Partition function of an Ising ferromagnet on a random graph

Spins σ = ±1 on sites a to j have H = −ΣJσσ′ over 19 bonds.
J = 1: ai, bg, bh, df, ef, ei, hj
J = 2: ah, aj, cd, ci, fh, gh
J = 3: ad, bd, cf, dg, eg, fj
Bound ln Z at kT = 4.

Bounds are rounded outwards (lower ones down, upper ones up), and the gaps between them come from the printed numbers.

As a trial state, keep only the tree ad, bd, cd, cf, ci, dg, eg, fj, gh. Correlations multiply along it, with t₁ = tanh(1/4) = 0.2449, t₂ = tanh(1/2) = 0.4621 and t₃ = tanh(3/4) = 0.6351, so the other bonds' J⟨σσ⟩ are: ah via dg, 2t₂t₃²; ai via dc, t₂²t₃; aj via dcf, 2t₂t₃³; bg via d, t₃²; bh via dg, t₂t₃²; df via c, t₂t₃; ef via gdc, t₂t₃³; ei via gdc, t₂²t₃²; fh via cdg, 2t₂²t₃²; hj via gdcf, t₂²t₃³. Gibbs–Bogoliubov adds (t₂t₃ + t₃² + t₂²t₃ + 3t₂t₃² + 3t₂²t₃² + 3t₂t₃³ + t₂²t₃³)/T to 10 ln 2 + 6 ln cosh(3/4) + 3 ln cosh(1/2), so ln Z ≥ 9.356. Retuning the tree's correlations gives 10.354, with cd moving most, to 0.98.

If a random tree contains each bond with probability ρ, then H is the mean of tree models with couplings J/ρ, and convexity bounds ln Z from above. With the three trees
ad, ai, bh, cf, dg, ef, eg, fj, gh
ah, bd, bg, cd, ci, df, ei, fh, hj
ad, ah, aj, bd, cf, ci, dg, eg, fj
equally likely, ln Z ≤ 10 ln 2 + 4 ln cosh(9/8) + (11/3) ln cosh(3/4) + (4/3) ln cosh(3/2) ≤ 11.148. Weighting all spanning trees by Π|J| makes ρ = |J| times the effective resistance: it runs from about 0.22 on df to about 0.72 on eg. The unrounded values give 11.117.

Any n sites can hold Σρ ≤ n − 1, and within that limit the best ρ evens out |J|/ρ. Taking the densest part each time, and then contracting it, gives the bonds among a, b, c, d, f, g, h, j, with Σ|J| = 29 for seven tree bonds; then ai, ci, ef, eg, ei, with Σ|J| = 8 for two tree bonds. So ln Z ≤ 10 ln 2 + 7 ln cosh(29/28) + 2 ln cosh(1) ≤ 11.028, whatever the signs.

Splitting Z by the relative signs of some spins merges them into one, which feels the sum of their fields. Each line bounds one branch's ln Z with its own best ρ, after any constant ΣJσσ′/T among the merged spins.
d = h: field 5a + 4b + 2c + 3f + 5g + j; 9 ln 2 + 3 ln cosh(5/4) + 3 ln cosh(7/6) + 2 ln cosh(1) ≤ 10.712
d = −h: field a + 2b + 2c − f + g − j; 9 ln 2 + 3 ln cosh(5/6) + 5 ln cosh(3/4) ≤ 8.470
d = h = j: field 7a + 4b + 2c + 6f + 5g; 1/4 + 8 ln 2 + ln cosh(7/4) + ln cosh(3/2) + 3 ln cosh(5/4) + 2 ln cosh(1) ≤ 10.51202
d = h = −j: field 3a + 4b + 2c + 5g; −1/4 + 8 ln 2 + 2 ln cosh(5/4) + 5 ln cosh(4/5) ≤ 8.02044
d = −h = j: field 3a + 2b + 2c + 2f + g; −1/4 + 8 ln 2 + 2 ln cosh(7/8) + 5 ln cosh(3/4) ≤ 7.27067
d = −h = −j: field −a + 2b + 2c − 4f + g; 1/4 + 8 ln 2 + 2 ln cosh(9/8) + ln cosh(3/4) + 3 ln cosh(2/3) + ln cosh(1/2) ≤ 7.86013
The table sums Z over these branches and those of further splits, giving each its own retuned tree for the lower bound. The spins are picked greedily for the upper bound, in an untimed search. Gaps are relative to ln Z − 10 ln 2, which by enumeration is 3.576.
spins merged | ln Z ≥ | ln Z ≤ | gap | time
dh | 10.444 | 10.813 | 10% | 0.09 s
dhj | 10.462 | 10.688 | 6.3% | 0.2 s
dhjf | 10.475 | 10.641 | 4.6% | 0.3 s
dhjfi | 10.498 | 10.567 | 1.9% | 0.4 s
dhjfig | 10.507 | 10.508 | 0.028% | 0.06 s

Of five rings of 3 bonds, none is frustrated; of twelve rings of 4 bonds, none is frustrated. Enumeration gives the levels −37 (×2), −29 (×2), −27 (×4), −25 (×2), … and ln Z = 10.507. Bethe's choice ρ = 1 gives 9.418, which the bounds already show to be too low. At other temperatures, without branching, ln Z is bounded as follows.
T | tree ≥ | exact | reweighted ≤
16 | 7.06 | 7.11 | 7.23
8 | 7.50 | 7.70 | 8.08
2 | 19.22 | 19.23 | 19.34
1 | 37.69 | 37.69 | 37.70